Exactly solvable pieces for the mixed-spin (1, 2) Heisenberg model on the triangle-decorated hyperoctagon lattice, J = (1, 1)

Spins 1 (A sites) and 2 (B sites) sit on the infinite hyperoctagon lattice with an extra site joined to both ends of every bond. Its 3D cell has ten sites (A1 to A4, B1 to B6), and A3(0,1,0) is A3 shifted by (0,1,0) cells. Each cell's 18 bonds form two symmetry classes:
class 1, J₁ = 1: A1–A2, A1–A3(0,1,0), A1–A4(0,0,−1), A2–A3, A2–A4, A3–A4(1,0,0) (original bonds, making a connected net)
class 2, J₂ = 1: A1–B1, A1–B2(0,1,0), A1–B4(0,0,−1), A2–B1, A2–B3, A2–B6, A3–B2, A3–B3, A3–B5, A4–B4, A4–B5(−1,0,0), A4–B6 (making a connected net)
H = Σ J Sᵢ·Sⱼ counts each bond once, with ħ = 1. Bound the ground-state energy per site, e.

Decimal bounds are rounded outwards (lower ones down, upper ones up). Gaps and percentages come from the printed numbers.

Let cₖ be the mean of ⟨S·S⟩ over class k. The classes have 3/5 and 6/5 bonds per site, so e = (3/5)c₁ + (6/5)c₂. An operator inequality on a small piece, averaged over its symmetry copies, constrains c₁ and c₂ in any state. Minimizing e under such constraints gives a lower bound. A piece's sites are numbered as listed, and a sum of spins shares its letter with its quantum number.

Single bonds allow −2 ≤ c₁ ≤ 1 for spins 1 and 1 and −3 ≤ c₂ ≤ 2 for spins 1 and 2, so e ≥ −24/5, with the optimum c = (−2, −3).

Stars.
(a) On the four-arm star {A1, A2, B1, B2(0,1,0), B4(0,0,−1)}, K = S₂+S₃+S₄+S₅ and T = S₁+K give S₁·K = (1/2)T(T+1) − (1/2)K(K+1) − 1, with minimum −8 at (K, T) = (7, 6) (next −7 at (6, 5), then −6 at (5, 4)). Its bonds 1–2 (class 1) and 1–3, 1–4, 1–5 (class 2) give c₁ + 3c₂ ≥ −8, which the last optimum's −11 violates.
(b) On the six-arm star {A1, A2, A3(0,1,0), A4(0,0,−1), B1, B2(0,1,0), B4(0,0,−1)}, K = S₂+…+S₇ and T = S₁+K give S₁·K = (1/2)T(T+1) − (1/2)K(K+1) − 1, with minimum −10 at (K, T) = (9, 8) (next −9 at (8, 7), then −8 at (7, 6)). Its bonds 1–2, 1–3, 1–4 (class 1) and 1–5, 1–6, 1–7 (class 2) give 3c₁ + 3c₂ ≥ −10, which the last optimum's −15 violates.
By (a) and (b), e = (3/10)(c₁ + 3c₂) + (1/10)(3c₁ + 3c₂) ≥ −12/5 − 1 = −17/5, now at c = (−1, −7/3).

Simplices.
(c) On the triangle {A1, A2, B1}, T = S₁+S₂+S₃ gives S₁·S₂ + S₁·S₃ + S₂·S₃ = (1/2)T(T+1) − 5, with minimum −5 at T = 0 (next −4 at 1, then −2 at 2). Its bonds 1–2 (class 1) and 1–3, 2–3 (class 2) give c₁ + 2c₂ ≥ −5, which the last optimum's −17/3 violates.
By (c), e = (3/5)(c₁ + 2c₂) ≥ −3, now at c = (−4/3, −11/6).

Pieces with weighted inner bonds.
(d) On the three-triangle windmill {A1, A2, B1, A3(0,1,0), B2(0,1,0), A4(0,0,−1), B4(0,0,−1)}, K = S₂+S₃, L = S₄+S₅, M = S₆+S₇, N = K+L+M and T = S₁+N give 2S₁·N + S₆·S₇ + S₄·S₅ + S₂·S₃ = T(T+1) − N(N+1) + (1/2)M(M+1) + (1/2)L(L+1) + (1/2)K(K+1) − 14, with minimum −17 at (K, L, M, N, T) = (1, 1, 1, 3, 2), (1, 1, 2, 4, 3), (1, 2, 2, 5, 4) and (2, 2, 2, 6, 5) (next −16), up to swapping like groups of sites. Its bonds 1–2, 1–4, 1–6 (class 1) and 1–3, 1–5, 1–7, 2–3, 4–5, 6–7 (class 2), counted with their weights, give 6c₁ + 9c₂ ≥ −17, which the last optimum's −49/2 violates.
The new optimum also rests on a piece of an earlier kind.
(e) On the three-arm star {A1, B1, B2(0,1,0), B4(0,0,−1)}, K = S₂+S₃+S₄ and T = S₁+K give S₁·K = (1/2)T(T+1) − (1/2)K(K+1) − 1, with minimum −7 at (K, T) = (6, 5) (next −6 at (5, 4), then −5 at (4, 3)). Its three bonds of class 2 give 3c₂ ≥ −7, which the last optimum's −11/2 satisfies.
By (e) and (d), e = (1/10)(3c₂) + (1/10)(6c₁ + 9c₂) ≥ −7/10 − 17/10 = −12/5, now at c = (2/3, −7/3).

Trial states give upper bounds.
Put B1, B2, B3, B4, B5 and B6 down and A1, A2, A3 and A4 up in every cell. Then 0 of 6 and 12 of 12 bonds are antiparallel, so c = (1, −2) and e ≤ −9/5 = −1.8.
On each antiparallel bond, with i up and j down, now apply exp(−2iθ SˣᵢSʸⱼ), and write s = sin θ, u = cos θ. These gates commute, and a partner of spin S shortens a site's mean spin by u^(2S). Summing 2S over a site's partners gives m = 12 (A1, A2, A3, A4) and 4 (B1, B2, B3, B4, B5, B6). With g = uᵐ⁻¹, a gated bond's ⟨S·S⟩ is multiplied by gᵢgⱼ + s(gᵢ + gⱼ), and any other's by u^(2S) for each partner that its ends don't share:
  c₁ = u¹⁶
  c₂ = −2u¹⁴ − 2su³ − 2su¹¹
At s = 0.17, c ≈ (0.7909, −2.2436) and e ≤ −2.2177.
Or isolate the triangle {A1, A2, B1}, the three-arm star {A3, B2, B3, B5} and the two-arm star {A4, B4, B6}, repeated in every cell. Rotation-averaged ground states make all other bonds vanish. On {A1, A2, B1}, the levels are those of (c). On {A3, B2, B3, B5}, the levels are those of (e). On {A4, B4, B6}, K = S₂+S₃ and T = S₁+K give S₁·K = (1/2)T(T+1) − (1/2)K(K+1) − 1, with minimum −5 at (K, T) = (4, 3). So e ≤ (−5 − 7 − 5)/10 = −17/10 = −1.7.

Each row keeps the pieces above it, except in the last column. Gaps run from the exact fractions above to the −2.2177 of the gated state, relative to its magnitude.
pieces added | inequalities kept for these pieces (the strongest for each left side) | e ≥ | gap | e ≥ from these and single bonds
single bonds | 4 | −4.8000 | 116% | −4.8000
stars | 7 | −3.4000 | 53% | −3.4000
simplices | 1 | −3.0000 | 35% | −3.0000
pieces with weighted inner bonds | 26 | −2.4000 | 8.2% | −2.4000
The last column also rests on:
  2c₁ + 7c₂ ≥ −15, from weights 2 (1–2, 1–3, 1–4, 1–5) and 1 (4–5) on the 5-site piece {A1, B2(0,1,0), B4(0,0,−1), A2, B1}
  for pieces with weighted inner bonds, e = (3/40)(2c₁ + 7c₂) + (3/40)(6c₁ + 9c₂) ≥ −9/8 − 51/40 = −12/5
Of the inequalities kept in all rows together, 28 aren't printed above, as no bound in the table needs them.

So −2.4000 ≤ e ≤ −2.2177. The gated state leaves slack 0.2692 in (e) and 1.5530 in (d). Multiplied by 1/10 and 1/10, that is 15% and 85% of the gap of 0.1823. With e ≤ −2.2177, single bonds and the lettered inequalities force −0.245 ≤ c₁ ≤ 0.971; −2.334 ≤ c₂ ≤ −1.725.

Varying J₂ alone also uses:
  3c₁ ≥ −4, from equal weights on the three-arm star {A1, A2, A3(0,1,0), A4(0,0,−1)}
The bound is then a broken line:
J₂ | optimal c | e ≥
0 to 3/4 | (−4/3, −1) | −4/5 − (6/5)J₂
3/4 to 2 | (2/3, −7/3) | 2/5 − (14/5)J₂